Bose–Hubbard model on the hexagonal close-packed lattice at filling 3/4

Each site of the infinite hexagonal close-packed lattice holds any number of bosons, n = b†b. A site has 6 in-plane bonds and 6 interlayer bonds.
H = −Σ_in-plane K_ij − 2 Σ_interlayer K_ij + Σ u_i, with K_ij = b_i†b_j + h.c. and u = 20n(n − 1).
Bound e, the lowest energy per site at mean density ⟨n⟩ = 3/4.

Bounds and percentage ranges are rounded outwards (lower ends down, upper ends up), and the tail's coefficients down. Gaps and other percentages come from the printed numbers.

Anderson's bound writes H as a sum of overlapping cluster Hamiltonians h, each at least its lowest level. A chemical potential handles the density: replacing u by v = u + 3.18n shifts e by 2.385. Each h conserves N = Σ n, so small N can be diagonalized (levels at or near the minimum are rounded down, to certified floors). For the tail of large N, h is bounded by a sum of one-site floors, since ±K_ij ≤ n_i + n_j.
An in-plane bond has h = −K₁₂ + (1/18)(v₁ + v₂). On |1, 1⟩, |2, 0⟩ (symmetrized) it is [53/150, −2; −2, 1159/450]. For N = 0…2 the lowest levels are 0, −0.8234, −0.8235. For whole n the floor is (10/9)n² − 1.9345n ≥ n − 1.8234 on each end, so h ≥ N − 3.6468, which is at least −0.6468 from N = 3 on.
An interlayer bond has 2 times the h of an in-plane bond.
So e ≥ −2.385 + 3 × (−0.8235) + 3 × (−1.647) ≥ −9.797.

For the star of bonds around a site, let h be 0.5u + 0.09n at the centre, plus the mean of 0.17u + 0.13n − 3K over its 6 in-plane neighbours, plus the mean of 0.33u + 0.31n − 6K over its 6 interlayer neighbours. For N = 0…12 the lowest levels are 0, −2.671, −4.007, −4.971, −5.706, −6.272, −6.703, −7.017, −7.224, −7.3285, −7.327, −7.214, −6.977, and none is below −6.607 from there to N = 23. For whole n the floor is 10n² − 18.91n ≥ 1.3n − 10.21 on the centre, (17/30)n² − 1.045n ≥ 1.3n − 727/300 on each of 6 tips and 1.1n² − 2.0484n ≥ 1.3n − 2.2968 on each of 6 tips, so h ≥ 1.3N − 38.5308, which is at least −7.3308 from N = 24 on. The stars add up to H with u replaced by u + 0.53n, so e ≥ −0.3975 − 7.3308 ≥ −7.729.

Trial states bound e from above. The best Gutzwiller product of one-site states that was found has probabilities P(0), P(1), … ≈ 0.335, 0.582, 0.080, 0.003, <0.001, … with |⟨b⟩| = 0.77. From its unrounded amplitudes, on-site energy 3.519 and hopping −10.741 give e ≤ −7.222. Products of clusters of 2 sites, holding 1/6 of the interlayer bonds, give −7.238. Those of 3 sites, holding 1/9 of the in-plane bonds and 2/9 of the interlayer bonds, give −7.247. Those of 4 sites, holding 1/12 of the in-plane bonds and 1/3 of the interlayer bonds, give −7.258.

In the table, a cluster's bonds first have equal weights within a class, each with its share of its ends. Then each u, n and bond gets its own weight. The chemical potential is optimized for every entry. Sectors up to the listed N are certified one by one, on symmetric states, which hold the lowest level by Perron–Frobenius. A 4-clique is four mutually bonded sites. An asterisk means that the tail's floor is reached, so a higher N could do better. Gaps from the reweighted bounds to −7.258 are relative to T = 10.7, the size of the hopping energy in the cluster product.
clusters | sites | N ≤ | states in the largest sector | e ≥ (equal) | e ≥ (reweighted) | gap | seconds
bonds | 2, 2 | 24 | 13 | −9.796 | −9.796 | 24% | 0.2
triangles | 3, 3, 3 | 6 | 16 | −9.172 | −9.123 | 17% | 0.2
4-cliques | 4 | 7 | 31 | −8.877 | −8.873 | 15% | 0.08
stars | 13 | 23 | 140213 | −7.727 | −7.725* | 4.4% | 160

For the stars, leaving the weights of n or of u unoptimized gives −7.727 or −7.725. With all weights free, also making equivalent sites agree on every P(n) up to n = 4 gives −7.724. Thus −7.724 ≤ e ≤ −7.258, and the Gutzwiller bound is too high by 0.33% to 4.7% of T.

With the hopping scaled by s, using reweighted 4-cliques:
s | e ≥ | Gutzwiller e ≤ | its largest |⟨b⟩|
1/4 | −1.468 | −1.019 | 0.52
1/2 | −3.552 | −2.548 | 0.64
3/4 | −6.075 | −4.677 | 0.73
5/4 | −11.839 | −10.005 | 0.80
3/2 | −14.909 | −12.934 | 0.81
2 | −21.236 | −19.044 | 0.83
As e is concave in s, the true hopping energy at s = 1 is at least (−21.236 + 7.258)/1 = −13.978 and at most (−7.258 + 1.468)/0.75 = −7.72.